The anatomy of a DQG certificate for triplet ozone (O₃) with O1–O2–O3 at 105°, (12e, 9o)

The model geometry, chosen for the triplet, is C2v, with these bond lengths in Å: O1–O2, O2–O3 1.27. Angle: O1–O2–O3 131°. From there the angle O1–O2–O3 is set to 105°. H is the Coulomb Hamiltonian of 12 electrons in the 9 natural orbitals of a ³B₂ CASSCF/cc-pVDZ solution, with 6 inner orbitals (4 a₁, 2 b₂) kept full. This finite model is defined by its integrals in double precision, and its lower bounds say nothing about the continuum.

Orbitals (C2v labels; main atomic weights):
1 (b₂): nonbonding; O1/O3 2p 96%
2 (a₁): nonbonding; O1/O3 2p 65%, O2 2s 27%
3 (b₁): π(O–O); O2 2p 73%, O1/O3 2p 27%
4 (a₁): σ(O–O); O2 2p 55%, O1/O3 2p 43%
5 (b₂): σ(O–O); O1/O3 2p 55%, O2 2p 43%
6 (b₁): π*(O–O); O1/O3 2p 73%, O2 2p 27%
7 (a₂): nonbonding π; O1/O3 2p 100%
8 (a₁): σ*(O–O); O1/O3 2p 47%, O2 2p 26%
9 (b₂): σ*(O–O); O2 2p 47%, O1/O3 2p 42%

The determinant Φ with occupations |222221100⟩ and unpaired spins up lies at −224.3249 hartree. E is H's lowest triplet eigenvalue, in millihartree (mEh) from there, and −E will be called the correlation energy. Which spin and symmetry blocks of the D, Q and G conditions carry the lower bound, and which squares hold its slack?

Energy bounds are rounded outwards (lower ones down, upper ones up). The gaps and percentages that follow come from the printed numbers, except the channels' shares in Φ and Ψ, which are rounded to add up to 100%.

⟨H⟩ is linear in the one- and two-electron density matrices (the moments), so its minimum under conditions that every state obeys is a lower bound, here certified in interval arithmetic. The minimizing moments are called the optimum. With annihilators a, occupations n = a†a and their total N, ⟨B†B⟩ ≥ 0 for any linear combination B of monomials aa (D), a†a† (Q) or a†a (G). For aaa (T1) or a†aa (T2), the three-electron terms cancel in ⟨B†B + BB†⟩ ≥ 0. T2′ is ⟨B†B + CC†⟩ ≥ 0, where C is of type a†aa and B adds single annihilators to it. The moments are averaged over the triplet (Φ's and Ψ's below, too), and obey the sum rules ⟨S²⟩ = 2 and ⟨X(N − 12)⟩ = 0 for X = 1 or a†a. So the 12 electrons form 20 singlet and 46 triplet pairs, and the 6 holes 5 and 10. The singlet operators are P(p,q) = (a_p↑a_q↓ + a_q↑a_p↓)/√2, P(p,p) = a_p↑a_p↓ and C(p,q) = (a†_p↑a_q↑ + a†_p↓a_q↓)/√2, and the triplets are represented by R(p,q) = a_p↑a_q↑ and M(p,q) = a†_p↑a_q↓. Each condition thus splits into a singlet and a triplet channel, which are matrices with a row for each operator.

Full CI (861 ³B₂ functions) gives a state Ψ with the leading weights |222221100⟩ 0.943, |222111111⟩ 0.012, |221212101⟩ 0.0059, |222201102⟩ 0.0058, |222021120⟩ 0.0057, |221122110⟩ 0.0047 and occupations 1.996, 1.995, 1.978, 1.961, 1.957, 1.011, 1.010, 0.048, 0.045. Another triplet lies only about 43 mEh higher, so an optimum may resemble a mixture of states more than Ψ. Ψ proves E ≤ −108.87 and is numerically exact, so a lower bound's gap to that is its own slack. DQG gives E ≥ −136.9 in 0.3 s, a gap of 28.03 mEh, or 26% of the correlation energy.

The multipliers found write H − L = Σ w B†B, with L the bound and w ≥ 0 in mEh, up to the sum rules and the spin average. So in Φ the squares add up to −L = 136.9 mEh. These are the largest, with the leading terms of each normalized B (all such details are uncertified).
block | terms of B that annihilate Φ | its other terms | w | ⟨B†B⟩ in Φ | product
G singlet A₁ | 0.59 C(5,9) − 0.58 C(4,8) + 0.32 C(3,6) + … | −0.16 C(7,7) − 0.16 C(1,1) + 0.16 C(6,3) + 0.13 C(3,3) + 0.13 C(9,5) + … | 1529 | 0.044 | 67.3
G singlet B₂ | 0.45 C(5,8) − 0.37 C(4,9) − 0.31 C(8,9) + … | −0.09 C(7,3) + 0.07 C(8,5) − 0.05 C(9,4) − 0.03 C(9,2) − 0.03 C(8,1) | 1759 | 0.014 | 24.6
G triplet A₁ | 0.58 M(5,9) − 0.54 M(4,8) + 0.37 M(2,8) + … | 0.09 M(8,4) − 0.09 M(9,5) − 0.05 M(6,3) + 0.04 M(7,7) + … | 618 | 0.018 | 11.1
Q singlet A₁ | 0.49 P†(2,2) + 0.44 P†(3,3) + 0.41 P†(1,1) + … | 0.10 P†(8,8) + 0.09 P†(9,9) | 357 | 0.017 | 6.07
That is 80% of the sum.

In Ψ they add up to the gap, and the bound would be exact if every B annihilated Ψ. These are the largest there.
block | terms of B that annihilate Φ | its other terms | w | ⟨B†B⟩ in Ψ | product
G singlet B₂ | 0.45 C(5,8) − 0.37 C(4,9) − 0.31 C(8,9) + … | −0.09 C(7,3) + 0.07 C(8,5) − 0.05 C(9,4) − 0.03 C(9,2) − 0.03 C(8,1) | 1759 | 0.0017 | 2.99
G singlet A₁ | 0.59 C(5,9) − 0.58 C(4,8) + 0.32 C(3,6) + … | −0.16 C(7,7) − 0.16 C(1,1) + 0.16 C(6,3) + 0.13 C(3,3) + 0.13 C(9,5) + … | 1529 | 0.0015 | 2.29
G singlet B₁ | 0.69 C(6,8) − 0.51 C(3,4) − 0.35 C(7,9) + … | 0.09 C(7,5) + 0.05 C(6,2) + 0.04 C(8,6) + 0.04 C(6,4) − 0.03 C(7,1) + … | 218 | 0.0061 | 1.33
G triplet A₁ | 0.58 M(5,9) − 0.54 M(4,8) + 0.37 M(2,8) + … | 0.09 M(8,4) − 0.09 M(9,5) − 0.05 M(6,3) + 0.04 M(7,7) + … | 618 | 0.0021 | 1.30
That is 28% of the sum.

Each channel's share of those two sums, over all its squares before rounding, and the bound without it:
channel | rows | in Φ | in Ψ | E ≥ without it | factor on the gap
D singlet | 45 | 3% | 2% | −139.4 | ×1.09
D triplet | 36 | < 1% | < 1% | −136.9 | ×1.00
Q singlet | 45 | 10% | 20% | −210.3 | ×3.62
Q triplet | 36 | < 1% | 6% | −141.4 | ×1.16
G singlet | 81 | 74% | 58% | −1158 | ×37.4
G triplet | 81 | 13% | 14% | −149.2 | ×1.44

Without the G singlet, the optimum violates G, for example on orbitals 8, 9 [σ*(O–O)]. Take B₁ = a†₉↑a₈↑ and B₂ = a†₉↓a₈↓.
rounded mean of | Ψ | optimum
B₁†B₁ = n₈↑(1−n₉↑) = n₈↑ − n₈↑n₉↑ | 0.023 | −0.004
B₂†B₂ = n₈↓(1−n₉↓) = n₈↓ − n₈↓n₉↓ | 0.023 | −0.004
B₁†B₂ = a†₈↑a₉↑a†₉↓a₈↓ = −a†₈↑a†₉↓a₉↑a₈↓ | 0.006 | −0.082
The last column's −0.004 for B₁ is already impossible, and the cross term makes it worse. For B = B₁ + B₂, ⟨B†B⟩ = −0.004 − 0.004 − 2×0.082 = −0.172, against 0.058 in Ψ.

Without the Q singlet, the optimum violates Q, for example on orbital 1 [nonbonding]. For B = a†₁↑a†₁↓, B†B = (1−n₁↑)(1−n₁↓) = 1 − n₁↑ − n₁↓ + n₁↑n₁↓ has the rounded mean 0.000 in Ψ, but −0.097 in that optimum.

Without the G triplet, the optimum violates G, for example on orbitals 5 [σ(O–O)] and 9 [σ*(O–O)]. Take B₁ = a†₅↑a₅↓ and B₂ = a†₉↑a₉↓.
rounded mean of | Ψ | optimum
B₁†B₁ = (1−n₅↑)n₅↓ = n₅↓ − n₅↑n₅↓ | 0.012 | 0.009
B₂†B₂ = (1−n₉↑)n₉↓ = n₉↓ − n₉↑n₉↓ | 0.013 | 0.001
B₁†B₂ = a†₅↓a₅↑a†₉↑a₉↓ = a†₅↓a†₉↑a₉↓a₅↑ | −0.004 | −0.010
In the last column the cross term's size exceeds the Cauchy–Schwarz limit √(0.009×0.001) = 0.003. For B = B₁ + B₂, ⟨B†B⟩ = 0.009 + 0.001 − 2×0.010 = −0.010, against 0.017 in Ψ.

Without the Q triplet, the optimum violates Q, for example on orbitals 1 [nonbonding] and 7 [nonbonding π]. For B = a†₁↑a†₇↑, B†B = (1−n₁↑)(1−n₇↑) = 1 − n₁↑ − n₇↑ + n₁↑n₇↑ has the mean 0.001 in Ψ, but −0.004 in that optimum.

Without the D singlet, the optimum violates D, for example on orbitals 6 [π*(O–O)] and 8 [σ*(O–O)]. Take B₁ = a₈↓a₈↑ and B₂ = a₆↓a₆↑.
rounded mean of | Ψ | optimum
B₁†B₁ = n₈↑n₈↓ | 0.011 | 0.020
B₂†B₂ = n₆↑n₆↓ | 0.013 | 0.012
B₁†B₂ = a†₈↑a†₈↓a₆↓a₆↑ | 0.000 | −0.037
In the last column the cross term's size exceeds the Cauchy–Schwarz limit √(0.020×0.012) = 0.015. For B = B₁ + B₂, ⟨B†B⟩ = 0.020 + 0.012 − 2×0.037 = −0.042, against 0.024 in Ψ.

Dropping a single symmetry block of G gives these lower bounds, and factors on the gap.
symmetry | rows | singlet | triplet
A₁ | 23 | −664 (×19.8) | −145.6 (×1.31)
A₂ | 18 | −143.4 (×1.23) | −137.1 (×1.01)
B₁ | 18 | −145.8 (×1.32) | −137.2 (×1.01)
B₂ | 22 | −903 (×28.3) | −140.9 (×1.14)

Adding three-index channels to DQG, one at a time:
added | rows | E ≥ | gap closed | seconds
T1 doublet | 240 | −129.5 | 26% | 0.5
T1 quartet | 84 | −136.2 | 2.5% | 0.3
T2′ doublet | 738 | −111.43 | 91% | 2.9
T2′ quartet | 324 | −130.9 | 21% | 0.7
all four | 1386 | −111.41 | 91% | 4.4